CH₃ torsion in ethyl selenocyanate: the A–E splitting

The CH₃ group of ethyl selenocyanate (SMILES CC[Se]C#N), with the dihedral C–C–Se–C near 175°, turns about its C–C bond. In cm⁻¹, on 2π-periodic functions,

H = −5.54 d²/dφ² + V, V = 1098(1 − cos 3φ)/2 − 7(1 − cos 6φ)/2.

V was fitted to MP2/def2-TZVP energies along a relaxed scan, and F = 5.54 comes from the reduced moment of inertia; the rounded numbers define H.

H mixes the waves exp(imφ) only within a class of m modulo 3. Let E_A and E_E be the lowest levels for m ≡ 0 and m ≡ 1, and bound δ = E_E − E_A. All claims are about this model, not about experiment.

Bounds, including derived ones, are rounded outwards (lower ones down, upper ones up). Widths, ratios and the difference of two Ritz values come from the printed numbers.

With c = cos 3φ, V = 542 − 549c + 7c² ≥ 0. The positive function exp(bc) has local energy Hψ/ψ = V + 49.86(bc − b²(1 − c²)). At b = 2.2 that is 300.6776 − 439.308c + 248.3224c², least at c = 0.885, so by Barta's inequality both levels are at least 106.38.

In plane waves the diagonal is 5.54m² + 545.5, and m is coupled to m ± 3 by −274.5 and to m ± 6 by 1.75. For E_E keep the 5 waves m = −5, −2, 1, 4, 7, whose diagonal entries are 684, 567.66, 551.04, 634.14, 816.96. The lowest eigenvector of this block is about (0.272, 0.558, 0.633, 0.430, 0.169), and gives E_E ≤ 124.1.

Since V ≥ 0 and E_E ≤ 124.1, on the omitted waves H − E_E is at least the diagonal matrix 5.54m² − 124.1, which is 230.46 at m = −8, 429.9 at m = 10, 546.24 at m = −11 and 812.16 at m = 13, and larger beyond. Eliminating them (a Schur complement) therefore takes at most Σₘ H_am H_mb/(5.54m² − 124.1) from the block, as a matrix in a and b. The corners lose 274.5²/230.46 + 1.75²/546.24 = 326.96 at m = −5 and 274.5²/429.9 + 1.75²/812.16 = 175.28 at m = 7; the off-diagonal entries beside them lose −2.08 and −1.12, and the diagonal loses 0.0133 at m = −2 and 0.00712 at m = 4. With 69.8 subtracted from its diagonal, the lowered block has the positive pivots 287.2, 239.5, 170.4, 128.5, 2.1. So E_E ≥ 69.8.

Keeping more waves of least |m| in each class gives (fewer than 3 do not bound δ, and are left out):

waves | E_A | E_E | δ | width/final δ | time
3 | [−3827, 183] | ≤ 186.6 | no bound | – | 5 ms
5 | [91.5, 122.2] | [69.8, 124.1] | [−53, 33] | 5000000 | 20 ms
7 | [111.8, 113.3] | [111.3, 113.6] | [−2.0, 1.8] | 220000 | 30 ms
9 | [112.497, 112.540] | [112.483, 112.561] | [−0.06, 0.07] | 7600 | 50 ms
11 | [112.51067, 112.51142] | [112.5104, 112.5121] | [−0.0011, 0.0015] | 150 | 70 ms
13 | [112.5108547, 112.5108622] | [112.510869, 112.510889] | [0.6×10⁻⁵, 3.5×10⁻⁵] | 1.7 | 90 ms
15 | [112.510856091, 112.510856136] | [112.51087322, 112.51087336] | [1.708×10⁻⁵, 1.727×10⁻⁵] | 0.011 | 100 ms
17 | [112.51085609763, 112.51085609781] | [112.51087324213, 112.51087324272] | [1.714432×10⁻⁵, 1.714509×10⁻⁵] | 4.5×10⁻⁵ | 200 ms

With 3 waves the omitted floor, 138.5 at |m| = 5, is not above the rounded upper bound 186.6, so E_E has no Schur bound. Barta's bound misses E_A by 6.1, or 360000 times δ, and the Schur bound overtakes it with 7 waves. The two levels' brackets separate with 13 waves. The difference of two Ritz values is no bound: with 11 waves it is 0.00068. For ethyl selenocyanate the splitting is 513.97 to 514.00 kHz, 3.09×10⁻⁶ of the free rotor's value 5.54 cm⁻¹.

Changing one thing at a time:

change | waves | E_A | δ | lower end/1.714432×10⁻⁵
CD₃ (F = 2.9) | 23 | [82.014, 82.015] | [1.168×10⁻⁸, 1.169×10⁻⁸] | 0.000681
CT₃ (F = 2.01) | 27 | [68.499, 68.500] | [5.931×10⁻¹¹, 5.932×10⁻¹¹] | 3.46×10⁻⁶
cos 6φ term dropped | 17 | [113.78, 113.79] | [1.62732×10⁻⁵, 1.62747×10⁻⁵] | 0.949
coefficient 1098 lowered to 930 | 17 | [103.08, 103.09] | [6.739×10⁻⁵, 6.740×10⁻⁵] | 3.93
coefficient 1098 raised to 1300 | 19 | [122.91, 122.92] | [3.729×10⁻⁶, 3.730×10⁻⁶] | 0.218

Without the term in cos 6φ H is Mathieu's operator with q = 1098/49.86 ≈ 22.0217. The deep-well formula 299.16·√(2/π)·q^(3/4)·exp(−4√q) gives 1.710×10⁻⁵, which is 1.05 times the certified 1.62732×10⁻⁵.

Gaps and ratios use the printed bounds unless stated. Intermediate decimals and uncertified values are each rounded from full precision. The final splitting is the row with 17 waves.